Heat-bath dynamics of sequences of 4 letters with forbidden neighbours

Each site of an infinite chain holds one of a, b, c, d. There may be no string bb, bd, ca, cb, cc, da, dc or dd. All allowed configurations have equal weight. At rate 1 each site is redrawn given all the others. Bound the generator's gap Δ in equilibrium.

All bounds are rounded outwards (lower ones down, upper ones up). The percentage width comes from the printed bounds, as does the percentage after “at least”, which is rounded down.

Minus the generator is H = Σhᵢ, with projectors hᵢ = 1 − (conditional average over site i). In each context, with a dot for that site, the odds of a:b:c:d are
1:1:0:0 in a·a a·c
1:0:0:1 in a·b
1:0:1:0 in a·d b·d
Elsewhere its value is forced.
The moves connect all fillings of 4 or more sites, so only constants are invariant.

H² is H plus anticommutators, and only nearby ones can be negative. They obey {hᵢ,hⱼ} ≥ −c(hᵢ + hⱼ), with c the largest canonical correlation below 1 between the two sites, given the rest. The leading cases, one for each nonzero value:
context | joint weights | c²
a··a | [[1,1,0,0], [1,0,0,0], [0,0,0,0], [0,1,0,0]] | 1/2
b··b | [[1,0,0,1], [0,0,0,0], [0,0,0,1], [0,0,0,0]] | 1²/(2·1·1·2) = 1/4
So c ≤ 0.708: H² ≥ (1 − 2c)H has coefficient −0.416 and fails.

The transfer matrix on a, b, c, d is [[1,1,1,1], [1,0,1,0], [0,0,0,1], [0,1,0,0]]. From x(x − 2)(x² + x + 1) = 0 its top eigenvalue is 2, with left vector (1, 1, 1, 1) and right (7, 4, 1, 2). So P(aa) = 1/4, P(ab) = 1/7, P(ac) = 1/28, P(ad) = 1/14, P(ba) = 1/4, P(bc) = 1/28, P(cd) = 1/14, P(db) = 1/7.

Upper bounds. A test function Σₓe^(ikx)uₓ gives Δ ≤ f/S, its Dirichlet form over its variance, per site. Below, [w] is 1 where the string w occurs and 0 elsewhere. For u = [b] − [d] at k = 2π/3, f sums probability × rate × |change|² over one direction of each move that contributes: a(b→a) 1/7 × 1/2 × 1; a(d→a) 1/14 × 1/2 × 1. S is the Fourier sum of the covariances at all distances. The best few distinct bounds from each length of string, with k the best multiple of π/2 or π/3 for each u:
u | mean | covariance at distance 0, 1, … | k | S | f | Δ ≤
[d] | 1/7 | 6/49, −1/49, −1/49 | 2π/3 | 10/49 | 1/28 | 7/40
[b] − [c] | 3/14 | 61/196, −4/49, −25/392 | 2π/3 | 117/196 | 3/28 | 7/39
[b] − [d] | 1/7 | 20/49, −8/49, −1/49 | 2π/3 | 36/49 | 3/28 | 7/48
[c] − [d] | −1/14 | 41/196, −15/196, −9/392 | 2π/3 | 11/28 | 1/14 | 2/11
[ba] | 1/4 | 3/16, −1/16, 0 | π | 5/16 | 9/112 | 9/35
[db] | 1/7 | 6/49, −1/49, −1/49 | 2π/3 | 10/49 | 1/28 | 7/40
Optimizing u on 2, 3, 4, 5 sites (4, 8, 16, 32 parameters, 0.04 s) gives Δ ≤ 0.0871, 0.0763, 0.0749, 0.0745 at k = 2π/3.

Lower bounds. Let εₘ be the least nonzero level of m consecutive terms with the worst fixed boundary. Terms more than 1 apart commute, so their products are ≥ 0, and ‖h‖ ≤ 1. Squaring the block and adding its translates, as Knabe did, then gives Δ ≥ (mεₘ − 1)/(m − 1), which no length below makes positive. Gosset and Mozgunov's weights j(m + 1 − j) on the terms give (75/77)(ε₈ − 1/15) at m = 8. A semidefinite program also finds a γ for which H² − γH splits into positive m-term pieces and positive distant products, so Δ ≥ γ.
m | largest matrix | εₘ ≥ | that boundary | Gosset–Mozgunov | unknowns in the program | γ | seconds
2 | 4 | 0.2928 | a…a | none | 5 | fails (≈ −0.35) | 0.01
3 | 8 | 0.1453 | a…a | none | 31 | 0.00326 | 0.05
4 | 16 | 0.1025 | b…a | none | 151 | 0.0559 | 0.08
5 | 32 | 0.0965 | b…b | none | 671 | 0.0673 | 0.3
6 | 64 | 0.0930 | b…a | none | 2799 | 0.0718 | 6
7 | 128 | 0.0864 | b…a | 0.00306 | – | not run | 0.09
8 | 256 | 0.0833 | b…b | 0.0162 | – | not run | 0.3

So 0.0718 ≤ Δ ≤ 0.0745, a width of 3.6% of the upper bound. The level ε₈ exceeds Δ by at least 11%.